H in a cavity of radius 2.5 and in an electric field of 2.5: a lower bound from the local energy, built term by term

An electron moves at distance r from a nucleus of charge 1 fixed at the origin. An electric field of 2.5 is parallel to z. A hard wall confines it to r ≤ 2.5. E is the ground-state energy. In atomic units
  H = −∇²/2 + V, with V = 5z/2 − 1/r.
A large variational calculation gives E ≈ −2.27804 (computed). The task is to prove a lower bound without a basis set.

The configurations are |z| ≤ r with r ≤ 2.5. The lowest state is unique and has no nodes, so it is a function of r and z. With Δ = ∇²,
  |∇r|² = 1, |∇z|² = 1, ∇r·∇z = z/r, Δr = 2/r, Δz = 0.

The local energy of φ = exp(−S) is
  W = Hφ/φ = V + ΔS/2 − |∇S|²/2.
For any state ψ of this form, integration by parts gives ⟨ψ|H − W|ψ⟩ = ∫|∇ψ − ψ∇φ/φ|²/2 ≥ 0, so E ≥ inf W (Barta's inequality). Here S must be finite inside the region. It may have cusps, but no kink across a surface, which would add a delta function to W. W is concave in the coefficients of S, so optimizing them is a convex problem with one constraint for each configuration, and only a few constraints are active. Adding a multiple of f to S changes W at the rate Δf/2 − ∇S·∇f. It can raise the best bound by at most its coefficient times the sum of these rates, weighted by the active constraints' Lagrange multipliers. Limits are for ε → 0⁺. Where W diverges, the constraint is that its leading coefficient is not negative, and the rates are those of that coefficient. The rates use the printed coefficients. Multipliers and optimized values are only computed. The multipliers add up to 1, apart from those where W diverges, and negligible ones are left out. “Proved” means that W ≥ the bound, with its denominators cleared, was verified rigorously for all configurations by Bernstein subdivision. Proved bounds are rounded down, and the gaps and their percentages come from the bounds and E as printed.

Start with S = αr + βz + γ ln(2.5 − r), for which
  W = (α − 1)/r − β²/2 + 5z/2 − γ/(r(2.5 − r)) − γ/(2(2.5 − r)²) − (α − γ/(2.5 − r))²/2 − βz(α − γ/(2.5 − r))/r.
With γ = −0.8, β = 1.5 and α = 0.7, E ≥ −3.28 is proved, which leaves a gap of 1.0 to the computed E.
At the optimum, the active constraints are:
  (1) r = 1.8, z = −1.8 (along −z): multiplier 0.97
  (2) r = 2.39, z = 2.39 (along +z): multiplier 0.03
  (3) r = ε, z = ε (at the origin, along +z): εW → α − 2γ/5 − 1, multiplier 0.057
Constraint (1) lies on z = −r, where
  W = (α − 1)/r − 5r/2 − 2γ/(r(5 − 2r)) − 2γ/(5 − 2r)² − (α − β − 2γ/(5 − 2r))²/2.

Each new term comes from a scan of simple ones, with constants sized from the variational wave function. Every candidate in turn is added, with all the coefficients roughly optimized, and one is picked by how much of the gap it closes, with a penalty for a long Δf. The other candidates shown are sampled afterwards, favouring those that gain, but leaving out any that beat it or nearly tie. Pairs of the candidates shown are tried too, though some may be skipped. A pair is kept only if it looks clearly better than those tried that include the term picked and have no tiny coefficient. The search also tries dropping a term that it added earlier, or changing any constant in it. These tries are reported only when they are adopted.

Round 1. About 40 candidates are tried for a term δf, including these:
  f = z³, Δf = 6z.
  f = r²z², Δf = 2r² + 14z².
  f = z²/(5 + r)², Δf = 2/(5 + r)² − 12z²/(r(5 + r)³) + 6z²/(5 + r)⁴.
  f = z²/(1 + r²), Δf = 2/(1 + r²) − 14z²/(1 + r²)² + 8r²z²/(1 + r²)³.
  f = z²/(2 + r)², Δf = 2/(2 + r)² − 12z²/(r(2 + r)³) + 6z²/(2 + r)⁴.
  f = z²/(3 + r²), Δf = 2/(3 + r²) − 14z²/(3 + r²)² + 8r²z²/(3 + r²)³.
With all the coefficients optimized again:
  f | rates at (1), (2), (3) | weighted sum | best δ | bound
  z³ | −2.1, −160, 0 | −6.8 | −0.038 | −3.07
  r²z² | 18, −470, 0 | 3.4 | no gain (meaning under about 1% of what is left to gain)
  z²/(5 + r)² | −0.028, −0.57, 0 | −0.044 | −12 | −2.95
  z²/(1 + r²) | −0.54, −1.3, 0 | −0.56 | −0.80 | −2.94
  z²/(2 + r)² | −0.13, −1.1, 0 | −0.16 | −3.5 | −2.90
  z²/(3 + r²) | −0.34, −2.0, 0 | −0.39 | −1.5 | −2.87
Keep z²/(3 + r²), so that S = αr + βz + γ ln(2.5 − r) + δz²/(3 + r²).
With δ = −1.5, γ = −0.94, β = 1 and α = 0.63, E ≥ −2.89 is proved, which leaves a gap of 0.61.
At the optimum, the active constraints are:
  (1) r = 1.83, z = −1.49 (at 145° to +z): multiplier 0.994
  (2) r = 2.44, z = 2.44 (along +z): multiplier 0.006
  (3) r = ε, z = ε (at the origin, along +z): εW → α − 2γ/5 − 1, multiplier 0.42
Constraint (2) lies on z = r, where
  W = (α − 1)/r + 5r/2 + δ/(3 + r²) − 7δr²/(3 + r²)² + 4δr⁴/(3 + r²)³ − 2γ/(r(5 − 2r)) − 2γ/(5 − 2r)² − (α + β + 2δr/(3 + r²) − 2δr³/(3 + r²)² − 2γ/(5 − 2r))²/2.

Round 2. About 40 candidates are tried for a term ηf, including these:
  f = ln(1 + r + z), Δf = 2/(r(1 + r + z)²).
  f = z³/(0.5 + r)², Δf = 6z/(0.5 + r)² − 16z³/(r(0.5 + r)³) + 6z³/(0.5 + r)⁴.
  f = r²z².
  f = ln(1 + r²), Δf = 6/(1 + r²) − 4r²/(1 + r²)².
  f = z³/(5 + r)², Δf = 6z/(5 + r)² − 16z³/(r(5 + r)³) + 6z³/(5 + r)⁴.
One more from the sample is left out, because its weighted sum of rates is unreliable.
With all the coefficients optimized again:
  f | rates at (1), (2), (3) | weighted sum | best η | bound
  ln(1 + r + z) | −0.26, −5.8, 1 | 0.13 | 0.25 | −2.85
  z³/(0.5 + r)² | −0.27, −16, 0 | −0.36 | −0.73 | −2.68
  r²z² | 9.2, −940, 0 | 3.5 | 0.016 | −2.83
  ln(1 + r²) | −0.46, −12, 0 | −0.53 | −2.0 | −2.60
  z³/(5 + r)² | −0.046, −4.3, 0 | −0.072 | −3.6 | −2.66
Keep ln(1 + r²), so that S = αr + βz + γ ln(2.5 − r) + δz²/(3 + r²) + η ln(1 + r²).
With η = −2, δ = −1.7, γ = −0.95, β = 0.88 and α = 2.16, E ≥ −2.62 is proved, which leaves a gap of 0.34.
At the optimum, the active constraints are:
  (1) r = 1.86, z = −1.56 (at 147° to +z): multiplier 0.785
  (2) r = 0.76, z = −0.71 (at 159° to +z): multiplier 0.21
  (3) r = 2.44, z = 1.93 (at 38° to +z): multiplier 0.005

Round 3. About 40 candidates are tried for a term ζf, including these:
  f = ln(3 + r²), Δf = 6/(3 + r²) − 4r²/(3 + r²)².
  f = z³.
  f = z²/(5 + r), Δf = 2/(5 + r) − 6z²/(r(5 + r)²) + 2z²/(5 + r)³.
  f = z/(10 + r²), Δf = 8r²z/(10 + r²)³ − 10z/(10 + r²)².
One more from the sample is left out, because its weighted sum of rates is unreliable.
With all the coefficients optimized again:
  f | rates at (1), (2), (3) | weighted sum | best ζ | bound
  ln(3 + r²) | −0.23, 0.99, −9.1 | −0.018 | −2.1 | −2.58
  z³ | −2.7, −3.2, −150 | −3.5 | −0.057 | −2.46
  z²/(5 + r) | −0.0034, 0.29, −5.8 | 0.029 | 0.87 | −2.60
  z/(10 + r²) | 0.025, −0.033, −0.24 | 0.011 | 8.0 | −2.53
Keep z³, so that S = αr + βz + γ ln(2.5 − r) + δz²/(3 + r²) + η ln(1 + r²) + ζz³.
With ζ = −0.06, η = −0.8, δ = −2, γ = −0.976, β = 1.17 and α = 1.07, E ≥ −2.47 is proved, which leaves a gap of 0.19.
At the optimum, the active constraints are:
  (1) r = 1.69, z = −1.29 (at 140° to +z): multiplier 0.505
  (2) r = 2.02, z = −2.02 (along −z): multiplier 0.28
  (3) r = 0.82, z = −0.61 (at 138° to +z): multiplier 0.21
  (4) r = 2.44, z = 1.01 (at 66° to +z): multiplier 0.005

Round 4. About 35 candidates are tried for a term κf, including these:
  f = z²/(5 + r).
  f = ln(2 + r² − z²), Δf = 8/(2 + r² − z²)².
  f = r² − z², Δf = 4.
  f = z²/(0.5 + r)², Δf = 2/(0.5 + r)² − 12z²/(r(0.5 + r)³) + 6z²/(0.5 + r)⁴.
  f = z²/(10 + r²), Δf = 2/(10 + r²) − 14z²/(10 + r²)² + 8r²z²/(10 + r²)³.
With all the coefficients optimized again:
  f | rates at (1), (2), (3), (4) | weighted sum | best κ | bound
  z²/(5 + r) | 0.23, −0.73, 0.35, −1.6 | −0.023 | −1.7 | −2.449
  ln(2 + r² − z²) | −0.45, 1, 0.45, −9.8 | 0.098 | 0.19 | −2.446
  r² − z² | −0.68, 2, 1.3, −66 | 0.16 | 0.061 | −2.453
  z²/(0.5 + r)² | 0.20, −0.49, 0.38, −0.33 | 0.042 | 0.16 | −2.456
  z²/(10 + r²) | 0.096, −0.36, 0.19, −0.58 | −0.015 | −3.8 | −2.437
Keep z²/(10 + r²), so that S = αr + βz + γ ln(2.5 − r) + δz²/(3 + r²) + η ln(1 + r²) + ζz³ + κz²/(10 + r²).
With κ = −4, ζ = −0.08, η = −1.4, δ = −0.4, γ = −0.94, β = 1.16 and α = 1.77, E ≥ −2.442 is proved, which leaves a gap of 0.16.
At the optimum, the active constraints are:
  (1) r = 1.66, z = −1.28 (at 140° to +z): multiplier 0.51
  (2) r = 1.03, z = −0.89 (at 150° to +z): multiplier 0.26
  (3) r = 2.08, z = −2.08 (along −z): multiplier 0.22
  (4) r = 2.41, z = 0.5 (at 78° to +z): multiplier 0.01

Round 5. The term z²/(3 + r²) now adds little, as the others alone can reach −2.440.
Drop it, so that S = αr + βz + γ ln(2.5 − r) + η ln(1 + r²) + ζz³ + κz²/(10 + r²).
With κ = −5, ζ = −0.09, η = −1.3, γ = −0.94, β = 1.18 and α = 1.7, E ≥ −2.446 is proved, which leaves a gap of 0.17.
At the optimum, the active constraints are:
  (1) r = 1.65, z = −1.26 (at 140° to +z): multiplier 0.47
  (2) r = 1.12, z = −1.01 (at 154° to +z): multiplier 0.3
  (3) r = 2.09, z = −2.09 (along −z): multiplier 0.21
  (4) r = 2.39, z = 0.38 (at 81° to +z): multiplier 0.02

Round 6. About 35 candidates are tried for a term δf, including these:
  f = 1/(10 + r − z), Δf = −2/(r(10 + r − z)²) + 4/(10 + r − z)³ − 4z/(r(10 + r − z)³).
  f = z/(10 + r²).
  f = 1/(3 + r − z), Δf = −2/(r(3 + r − z)²) + 4/(3 + r − z)³ − 4z/(r(3 + r − z)³).
  f = ln(10 + r − z), Δf = 20/(r(10 + r − z)²).
With all the coefficients optimized again:
  f | rates at (1), (2), (3), (4) | weighted sum | best δ | bound
  1/(10 + r − z) | −0.00122, −0.0120, 0.0186, 0.0472 | 0.00068 | 60 | −2.413
  z/(10 + r²) | −0.0081, −0.021, 0.092, −0.087 | 0.0075 | 7.0 | −2.402
  1/(3 + r − z) | 0.0034, −0.051, 0.078, 0.28 | 0.0083 | 2.8 | −2.423
  ln(10 + r − z) | 0.0263, 0.158, −0.254, −0.562 | −0.0048 | −11 | −2.411
Keep z/(10 + r²), so that S = αr + βz + γ ln(2.5 − r) + η ln(1 + r²) + ζz³ + κz²/(10 + r²) + δz/(10 + r²).
With δ = 7, κ = −4.5, ζ = −0.065, η = −1, γ = −0.99, β = 0.6 and α = 1.24, E ≥ −2.406 is proved, which leaves a gap of 0.13.

So far, S = 1.24r + 0.6z − 0.99 ln(2.5 − r) − ln(1 + r²) − 0.065z³ − 4.5z²/(10 + r²) + 7z/(10 + r²)
gives E ≥ −2.406. The gap is 13% of the first one. Optimized, all the terms give −2.402, and leaving out one that was added earlier would give:
  without ln(1 + r²): −2.56
  without z³: −2.53
  without z²/(10 + r²): −2.95

The search went further. Those steps are left out, as each gained little or was not proved, but they did lead to a better bound. The best one proved is E ≥ −2.389, which leaves a gap of 0.11, and comes from
  S = 0.823r + 0.3z − 0.986 ln(2.5 − r) − 0.4 ln(1 + r²) − 0.05z³ − 3z²/(10 + r²) + 21z/(10 + r²) − 3z/(3 + r²).